Onsager's bound for 80 line charges in an anisotropic harmonic trap

80 classical line charges (or point vortices) move in a plane: 50 of kind A (charge q = 1) and 30 of kind B (charge q = 3). A pair at distance r has the energy −qq′ ln r, and the trap gives each particle q(x² + 2y²)/2. Enclose the lowest energy E₀.

Bounds are rounded outwards (lower ones down, upper ones up). Gaps come from the printed bounds, and shares of the gap are rounded so that they add up.

Onsager's idea is to smear each charge over a disc of radius a. By Newton's theorem that can only lower the repulsions, and it adds the self-energy q²(1/8 − ½ ln a). The result is a charged fluid, whose energy is convex in its density, so it can't lie below the fluid's equilibrium.

The fluid. A uniform ellipse with charge Q = 140 and semi-axes X, Y has the inner field 2Q(x/X, y/Y)/(X + Y). To cancel the trap it needs X(X + Y) = 280 and Y(X + Y) = 140. So (X + Y)² = 420, X = 13.6626 and Y = 6.8313. Its energy is Q²[3/8 − ½ ln((X + Y)/2)] = 19600[3/8 − ¼ ln(105)] = −15454.4057.

Smearing also raises a particle's trap energy by (3/8)qa². The two costs are least at a² = (2/3)q, when the disc has the fluid's density, and then total q²(3/8 − ½ ln a). The table uses the unrounded a.
kind | a | cost each | cost in all
A | 0.8165 | 0.476366 | 23.8183
B | 1.4142 | 1.815419 | 54.4626
Subtracting 78.2809 gives E₀ ≥ −15532.687.

The best of 300 numerical descents gives −15532.687 ≤ E₀ ≤ −15531.932. Smearing adds 53.33 to each of its second moments Σqx², which the table compares with the fluid's.
axis | fluid's edge | farthest particle | fluid's moment | crystal's | smeared crystal's
x | 13.66 | 12.95 | 6533 | 6481 | 6534
y | 6.83 | 6.18 | 1633 | 1579 | 1632

Overlapping discs account for 13.4% of the gap (uncertified, from unrounded values): 43 AA pairs within 1.63, the closest at 1.33 (3.5%); 82 AB pairs within 2.23, the closest at 1.95 (6.6%) and 38 BB pairs within 2.83, the closest at 2.54 (3.3%). The rest is the smeared crystal's energy above the fluid's. Relative to Σq² = 320, the gap is 0.24%. Other shapes, each at its best size, do no better:
smearing | lower bound | gap
hollow rings | −15548.2 | 5.1%
Gaussian clouds | −15538.87 | 2.2%
discs of one radius, 1.234 | −15540.71 | 2.7%